A spin-1 Coulomb problem with Weyl spin–orbit coupling, in a Zeeman field

In effective atomic units, H = ½p² + 0.4S·p − 0.2S_z − 1/r, with spin-1 matrices S. Enclose E, the lowest level with J_z = L_z + S_z = 1, in the 3D continuum.

Bounds are rounded outwards (lower ones down, upper ones up), and each ε up to which W ≥ 0 is proved is rounded down. Gaps and percentages come from the printed numbers.

Without the attraction, H₀ has the lowest band ½p² − √((0.4p_x)² + (0.4p_y)² + (0.4p_z − 0.2)²). At its minimum the spin lies along the field, and the energy is E₀ = −0.4²/2 − 0.2 = −0.28.

Absorbing the coupling into a matrix gauge field costs at most (0.16 + 0.16)/2, so the diamagnetic inequality gives E ≥ −0.5 − 0.16 − 0.2 = −0.86. Giving 0.355p² to the attraction puts its lowest level in this sector, n = 1, at −0.5/0.71. Then the band of H₀ − 0.355p² starts at −0.4²/0.58 − 0.2 = −69/145. Together, E ≥ −1.1801. From above, the trial function e^(−λr) with nℓ, m, spin = 1s, 0, +1 has ⟨H⟩ = 0.5λ² − λ − 0.2, and λ = 1 gives E ≤ −0.7.

To prove E ≥ ε, show that H − ε has no negative eigenvalue. For a share t of the kinetic energy, write H − ε = [t(p² + λ²)/2 − 1/r] + W. The bracket is diagonal in the Sturmians, which are Coulomb functions with the common exponent λ and ⟨1/r⟩ = 1, here times i^ℓ. Its entries are tλn − 1, with n = radial nodes + ℓ + 1, so only the first few are negative. If W ≥ 0, then W ≥ WP(PWP)⁻¹PW for any projector P (Aronszajn), and with P on a few Sturmians that leaves a finite matrix. For one function φ, with w = ⟨s, Wφ⟩ on each Sturmian s, the determinant changes sign, so that one negative eigenvalue is lifted, if ⟨φ, Wφ⟩ + Σw²/(tλn − 1) < 0. Sturmians left out of a table have w = 0.

Take t = 0.64, λ = 1.2 and ε = −0.887. Then the band of H₀ − 0.32p² starts at −0.4²/0.72 − 0.2 = −19/45. That is at least ε + tλ²/2 = −0.4262, so W ≥ 0. For the single Sturmian φ with nℓ, m, spin = 1s, 0, +1,
  Wφ = [0.432/r + 0.167 + 0.4S·p − 0.2S_z]φ.
The table has each operator's element between s and φ at λ = 1. By scaling, w is their sum with the weights 0.167/1.2 ≈ 0.13917, 0.4 and −0.2/1.2 ≈ −0.16667, plus 0.432 for s = φ.
s (nℓ, m, spin) | overlap | S·p | S_z | w | tλn − 1 | w²/(tλn − 1)
1s, 0, +1 | 1 | 0 | 1 | 0.40450 | −0.232 | −0.70526
2s, 0, +1 | −√2/2 | 0 | −√2/2 | 0.019445 | 0.536 | 7.05e-4
2p, 1, 0 | 0 | −√2/2 | 0 | −0.28284 | 0.536 | 0.14925
2p, 0, +1 | 0 | √2/2 | 0 | 0.28284 | 0.536 | 0.14925
The last column and ⟨φ, Wφ⟩ = 0.40450 add up to −0.0016 < 0. That lifts the bracket's only negative entry, so E ≥ −0.887.

A mixture φ = Σ c·s does better, at t = 0.66, λ = 1.1 and ε = −0.841. Then the band of H₀ − 0.33p² starts at −0.4²/0.68 − 0.2 = −37/85. That covers ε + tλ²/2 = −0.4417. With ⟨X⟩ for ⟨s, Xφ⟩ at λ = 1.1,
  w = ⟨s, Wφ⟩ = 0.374·n·c + 0.236⟨1⟩ + 0.4⟨S·p⟩ − 0.2⟨S_z⟩.
s (nℓ, m, spin) | c | ⟨1⟩ | ⟨S·p⟩ | ⟨S_z⟩ | w | tλn − 1 | w²/(tλn − 1)
1s, 0, +1 | 6 | 5.4545 | −1.4142 | 5.4545 | 1.8747 | −0.274 | −12.827
2s, 0, +1 | 0 | −3.8569 | 0 | −3.8569 | −0.13885 | 0.452 | 0.0427
2p, 1, 0 | 1 | 1.81818 | −4.24264 | 0 | −0.51997 | 0.452 | 0.59816
2p, 0, +1 | −1 | −1.81818 | 4.24264 | −1.81818 | 0.88360 | 0.452 | 1.7273
3s, 0, +1 | 0 | 0 | 0.81650 | 0 | 0.32660 | 1.178 | 0.0905
3p, 1, 0 | 0 | −0.90909 | 0 | 0 | −0.21455 | 1.178 | 0.0391
3p, 0, +1 | 0 | 0.90909 | 0 | 0.90909 | 0.032727 | 1.178 | 9.09e-4
3d, 2, −1 | 0 | 0 | −1.4142 | 0 | −0.56568 | 1.178 | 0.27164
3d, 1, 0 | 0 | 0 | 1.0000 | 0 | 0.40000 | 1.178 | 0.13582
3d, 0, +1 | 0 | 0 | −0.57735 | 0 | −0.23094 | 1.178 | 0.0453
Here Σ cw = 9.845 and the last column sums to −9.876. Their total is negative, so E ≥ −0.841.

Now P takes all Sturmians with n ≤ N. The upper bound is Rayleigh–Ritz's in the same shells, with its own λ, and both are checked in interval arithmetic.
N | functions | λ | t | lower | upper | gap/binding | seconds, given λ
1 | 1 | 1.2 | 0.64 | −0.887 | −0.70 | 0.34 | 0.009
2 | 4 | 1.1 | 0.66 | −0.8390 | −0.822 | 0.031 | 0.009
3 | 10 | 1.1 | 0.65 | −0.83296 | −0.83218 | 0.0014 | 0.009
5 | 31 | 1.1 | 0.65 | −0.83264194 | −0.83264079 | 2.1e-6 | 0.01
7 | 64 | 1.1 | 0.65 | −0.8326415655 | −0.8326415636 | 3.4e-9 | 0.01
The binding energy obeys 0.5526415636 ≤ E₀ − E ≤ 0.5526415655, and relative gaps use its lower end. The earlier lower bounds fall short of the best upper one by 5.0% (diamagnetic inequality), 63% (shared kinetic energy), 9.8% (one-function projection) and 1.5% (mixture).

Perturbation theory from −1/2 adds −0.2 at first order, and −0.16 (ℓ = 1) at second order. Its total, −0.8600, is below the best lower bound by 5.0% of the binding energy.

At N = 3 and λ = 1.1, a small t leaves more Sturmians with tλn < 1, and a large t makes W ≥ 0 fail sooner:
t | 1/(tλ) | W ≥ 0 is proved up to ε = | lower
0.07 | 13.0 | −0.3284 | none found
0.2 | 4.55 | −0.4210 | none found
0.4 | 2.27 | −0.5754 | −0.8344
0.65 | 1.40 | −0.8219 | −0.83296
0.82 | 1.11 | −1.1406 | −1.141

The best Ritz function's moments (uncertified), with the first trial's in brackets, are ⟨1/r⟩ ≈ 1.03 (1.00), ⟨r⟩ ≈ 1.43 (1.50), ⟨S·p⟩ ≈ −0.641 (0) and ⟨S_z⟩ ≈ 0.938 (1.00). The weights of ℓ = 0, 1 and 2 are 0.8298, 0.1622 and 0.0080.

Varying a factor on the coupling:
factor | E₀ | binding at least | at most
0.3 | −0.2072 | 0.50515 | 0.50516
0.7 | −0.2392 | 0.52697 | 0.52698
1 | −0.28 | 0.55264 | 0.55265
1.4 | −0.3568 | 0.59589 | 0.59592

The sector's lowest level of H + gS_z is concave in g, and its slope is the mean ⟨S_z⟩. So the chords between lower bounds at ±g and E ≤ −0.8326415636 enclose that mean.
g | lower at g | lower at −g | mean ≥ | ≤
0.06 | −0.7767020632 | −0.8891678843 | 0.9323 | 0.9422
0.006 | −0.8270187640 | −0.8382701921 | 0.93713 | 0.93811
0.0006 | −0.8320790208 | −0.8332041684 | 0.93757 | 0.93768